Density-matrix bounds for fluorine azide (FNNN) as the N1–F bond stretches, (8e, 8o)

The model geometry is planar Cs, with these bond lengths in Å: N1–F 1.35; N1–N2 1.24; N2–N3 1.13. Angles: N1–N2–N3 180°, F–N1–N2 113°. From there N1–F is set to r = 1.1, 1.35, 1.6, 2, 2.3, 2.7 and 3.4 Å, the pieces moving rigidly. At each point H is the Coulomb Hamiltonian of 8 electrons in the 8 natural orbitals of a ¹A′ CASSCF/def2-SVP solution, with 11 inner orbitals (9 a′, 2 a″) kept full. This finite model is defined by its integrals in double precision, and its lower bounds say nothing about the continuum.

Orbitals at 1.35 Å (Cs labels; main atomic weights):
1 (a′): σ(N2–N3); N3 2p 49%, N2 2p 30%
2 (a′): σ(N1–F); F 2p 56%, N1 2p 32%
3 (a″): π(N2–N3); N3 2p 62%, N2 2p 27%
4 (a′): in-plane π(N2–N3); N2 2p 47%, N3 2p 42%
5 (a′): in-plane π*(N2–N3); N3 2p 52%, N2 2p 34%
6 (a″): π*(N–N); N2 2p 41%, N3 2p 36%
7 (a′): σ*(N1–F); N1 2p 45%, F 2p 25%
8 (a′): σ*(N2–N3); N3 2p 33%, N2 2s 31%, N3 2s 17%

E(r) is H's lowest singlet eigenvalue, in millihartree (mEh) from −262.375 hartree. The correlation energy will mean its depth below the restricted Hartree–Fock solution of H that is reached from Φ, the closed-shell determinant of these orbitals with most weight in that state. How do the lower bounds hold up along this path, and do MP2 or coupled cluster fall below them?

Energy bounds are rounded outwards (lower ones down, upper ones up), and MP2, CCSD and CCSD(T) energies towards E. The bounds' gaps, and the percentages that follow, come from the printed numbers.

⟨H⟩ is linear in the one- and two-electron density matrices (the moments), so its minimum under conditions that every state obeys is a lower bound, here certified in interval arithmetic. The minimizing moments are called the optimum. With annihilators a, occupations n = a†a and their total N, ⟨B†B⟩ ≥ 0 for any linear combination B of monomials aa (D), a†a† (Q) or a†a (G). For aaa (T1) or a†aa (T2), the three-electron terms cancel in ⟨B†B + BB†⟩ ≥ 0. The moments are spin-invariant, and obey the sum rules ⟨X(N − 8)⟩ = ⟨XS_z⟩ = 0 for X = 1 or a†a.

Full CI gives the trial state Ψ (¹A′), which is numerically exact, so the gaps below are the lower bounds' own slack.
r | natural occupations | weight of Φ | correlation energy | E ≤
1.1 Å | 1.99 1.98 1.95 1.94 0.06 0.05 0.02 0.01 | 0.93 | 146 | −66.728
1.35 Å | 1.98 1.96 1.94 1.93 0.07 0.06 0.04 0.02 | 0.91 | 166 | −168.604
1.6 Å | 1.98 1.94 1.94 1.87 0.13 0.06 0.06 0.02 | 0.88 | 191 | −161.886
2 Å | 1.98 1.94 1.94 1.58 0.42 0.06 0.06 0.02 | 0.74 | 253 | −138.232
2.3 Å | 1.98 1.94 1.94 1.36 0.64 0.06 0.06 0.02 | 0.63 | 302 | −130.708
2.7 Å | 1.98 1.94 1.94 1.17 0.83 0.06 0.06 0.02 | 0.54 | 352 | −127.037
3.4 Å | 1.98 1.94 1.94 1.04 0.96 0.06 0.06 0.02 | 0.48 | 401 | −125.498

Lower bounds, with each gap as a share of the correlation energy:
r | DQ | DQG | DQG+T1 | DQG+T1+T2
1.1 Å | −739 (460%) | −72.84 (4.2%) | −70.47 (2.6%) | −67.499 (0.53%)
1.35 Å | −985 (492%) | −176.14 (4.5%) | −172.99 (2.6%) | −169.469 (0.52%)
1.6 Å | −1149 (517%) | −172.19 (5.4%) | −167.18 (2.8%) | −162.855 (0.51%)
2 Å | −1250 (439%) | −153.08 (5.9%) | −144.52 (2.5%) | −139.409 (0.47%)
2.3 Å | −1264 (375%) | −146.85 (5.3%) | −137.29 (2.2%) | −131.999 (0.43%)
2.7 Å | −1268 (324%) | −143.66 (4.7%) | −133.67 (1.9%) | −128.384 (0.38%)
3.4 Å | −1269 (285%) | −142.23 (4.2%) | −132.03 (1.6%) | −126.862 (0.34%)
mean seconds | 0.2 | 0.4 | 0.9 | 7.0

Next is the DQG optimum, uncertified. An eigenvalue is the least value of a condition's mean square over B with coefficients of norm 1 (– if above −10⁻⁵).
r | DQG gap | largest difference from Ψ's occupations | T1 eigenvalue | T2 eigenvalue | gap closed by T1
1.1 Å | 6.112 | 0.0074 | −0.0046 | −0.0065 | 39%
1.35 Å | 7.536 | 0.0090 | −0.0052 | −0.0070 | 42%
1.6 Å | 10.304 | 0.012 | −0.0077 | −0.013 | 49%
2 Å | 14.848 | 0.016 | −0.016 | −0.019 | 58%
2.3 Å | 16.142 | 0.014 | −0.017 | −0.022 | 59%
2.7 Å | 16.623 | 0.016 | −0.017 | −0.023 | 60%
3.4 Å | 16.732 | 0.016 | −0.016 | −0.023 | 61%

At 1.35 Å, Ψ has the leading weights |22220000⟩ 0.914, |22111100⟩ 0.016, |22202000⟩ 0.015 (digits are occupations of that point's natural orbitals, in order). The DQG optimum violates T2, for example on orbitals 2 [σ(N1–F)], 4 [in-plane π(N2–N3)], 5 [in-plane π*(N2–N3)] and 7 [σ*(N1–F)]. Take B₁ = a†₄↓a₇↑a₂↑ and B₂ = a†₂↓a₅↑a₂↑ (braces are anticommutators).
rounded mean of | Ψ | DQG
{B₁†, B₁} = n₂↑(1−n₄↓)n₇↑ + (1−n₂↑)n₄↓(1−n₇↑) = n₄↓ − n₂↑n₄↓ + n₂↑n₇↑ − n₄↓n₇↑ | 0.0042 | 0.0037
{B₂†, B₂} = n₂↑(1−n₂↓)n₅↑ + (1−n₂↑)n₂↓(1−n₅↑) | 0.0022 | 0.0004
{B₁†, B₂} = −[n₂↑ + (1−n₂↑)]a†₂↓a†₇↑a₅↑a₄↓ = −a†₂↓a†₇↑a₅↑a₄↓ | 0.0027 | 0.0024
In the last column the cross term's size exceeds the Cauchy–Schwarz limit √(0.0037×0.0004) = 0.0012. For B = B₁ − 2B₂, ⟨B†B + BB†⟩ = 0.0037 + 4×0.0004 − 4×0.0024 = −0.0043, against 0.0022 in Ψ. Alone, this 2×2 block gives E ≥ −176.11, closing 0.4% of the gap.

That optimum also violates T1, for example on orbitals 2 [σ(N1–F)], 5 [in-plane π*(N2–N3)] and 7 [σ*(N1–F)]. For B = a₇↑a₅↑a₂↑, {B†, B} = n₂↑n₅↑n₇↑ + (1−n₂↑)(1−n₅↑)(1−n₇↑) = 1 − n₂↑ − n₅↑ − n₇↑ + n₂↑n₅↑ + n₂↑n₇↑ + n₅↑n₇↑ has the mean 0.0001 in Ψ, but −0.0007 in that optimum. Alone, this inequality gives E ≥ −176.12, closing 0.3% of the gap.

At 3.4 Å, where the DQG gap is largest in mEh, Ψ has the leading weights |22220000⟩ 0.478, |22202000⟩ 0.441, |22111100⟩ 0.018. The DQG optimum violates T2, for example on orbitals 2 [π(N2–N3)], 4 [σ(N1–F)], 5 [σ*(N1–F)] and 7 [π*(N–N)]. Take B₁ = a†₄↓a₇↑a₂↑ and B₂ = a†₅↓a₇↑a₂↑.
rounded mean of | Ψ | DQG
{B₁†, B₁} = n₂↑(1−n₄↓)n₇↑ + (1−n₂↑)n₄↓(1−n₇↑) = n₄↓ − n₂↑n₄↓ + n₂↑n₇↑ − n₄↓n₇↑ | 0.001 | −0.001
{B₂†, B₂} = n₂↑(1−n₅↓)n₇↑ + (1−n₂↑)n₅↓(1−n₇↑) | 0.001 | −0.002
{B₁†, B₂} = −[n₂↑n₇↑ − (1−n₂↑)(1−n₇↑)]a†₅↓a₄↓ = (1 − n₂↑ − n₇↑)a†₅↓a₄↓ | 0.000 | −0.005
The last column's −0.002 for B₂ is already impossible, and the cross term makes it worse. For B = B₁ + B₂, ⟨B†B + BB†⟩ = −0.001 − 0.002 − 2×0.005 = −0.013, against 0.002 in Ψ. Alone, this 2×2 block gives E ≥ −141.63, closing 3.6% of the gap.

That optimum also violates T1, for example on orbitals 2 [π(N2–N3)], 3 [in-plane π(N–N)] and 6 [in-plane π*(N–N)]. Take B₁ = a₆↑a₃↑a₂↓ and B₂ = a₆↓a₃↑a₂↑.
rounded mean of | Ψ | DQG
{B₁†, B₁} = n₂↓n₃↑n₆↑ + (1−n₂↓)(1−n₃↑)(1−n₆↑) = 1 − n₂↓ − n₃↑ − n₆↑ + n₂↓n₃↑ + n₂↓n₆↑ + n₃↑n₆↑ | 0.010 | 0.002
{B₂†, B₂} = n₂↑n₃↑n₆↓ + (1−n₂↑)(1−n₃↑)(1−n₆↓) | 0.010 | 0.002
{B₁†, B₂} = [n₃↑ + (1−n₃↑)]a†₂↓a†₆↑a₆↓a₂↑ = a†₂↓a†₆↑a₆↓a₂↑ | 0.002 | 0.008
In the last column the cross term's size exceeds the Cauchy–Schwarz limit √(0.002×0.002) = 0.002. For B = B₁ − B₂, ⟨B†B + BB†⟩ = 0.002 + 0.002 − 2×0.008 = −0.012, against 0.016 in Ψ. Alone, this 2×2 block gives E ≥ −142.12, closing 0.7% of the gap.

MP2, CCSD (iterated from the CISD amplitudes) and CCSD(T) are floating-point values for the same H, on the restricted Hartree–Fock solution that Φ relaxes to. A value below a lower bound is marked with the first rung that shows it. A ? means that the printed bounds do not decide. Unmarked values lie above E.
r | HOMO–LUMO gap (hartree) | MP2 | CCSD | CCSD(T)
1.1 Å | 0.78 | −56.2 | −64.77 | −65.40
1.35 Å | 0.77 | −152.5 | −166.5 | −167.15
1.6 Å | 0.66 | −132.8 | −159.2 | −160.54
2 Å | 0.41 | −75.7 | −133.7 | −138.51 ?
2.3 Å | 0.31 | −49.5 | −124.8 | −134.2 < DQG+T1+T2
2.7 Å | 0.23 | −44.6 | −120.0 | −135.9 < DQG+T1
3.4 Å | 0.15 | −90.5 | −117.7 | −141.6 < DQG+T1
CCSD(T) is below this H's exact energy at 2.3 Å, 2.7 Å and 3.4 Å, at 3.4 Å by at least −126.862 − (−141.6) = 14.738 mEh (3.7% of the correlation energy).

One point's lower bound and another's upper bound enclose E(3.4 Å) − E(1.35 Å), which the trial energies put at 43.106.
conditions | at least | at most | width over that
DQG | −142.23 − (−168.604) = 26.374 | −125.498 − (−176.14) = 50.642 | 56%
DQG+T1 | −132.03 − (−168.604) = 36.574 | −125.498 − (−172.99) = 47.492 | 25%
DQG+T1+T2 | −126.862 − (−168.604) = 41.742 | −125.498 − (−169.469) = 43.971 | 5.2%
DQG+T1 proves that 1.35 Å is the lowest of these points in this orbital space, whereas DQG cannot rule out 1.6 Å.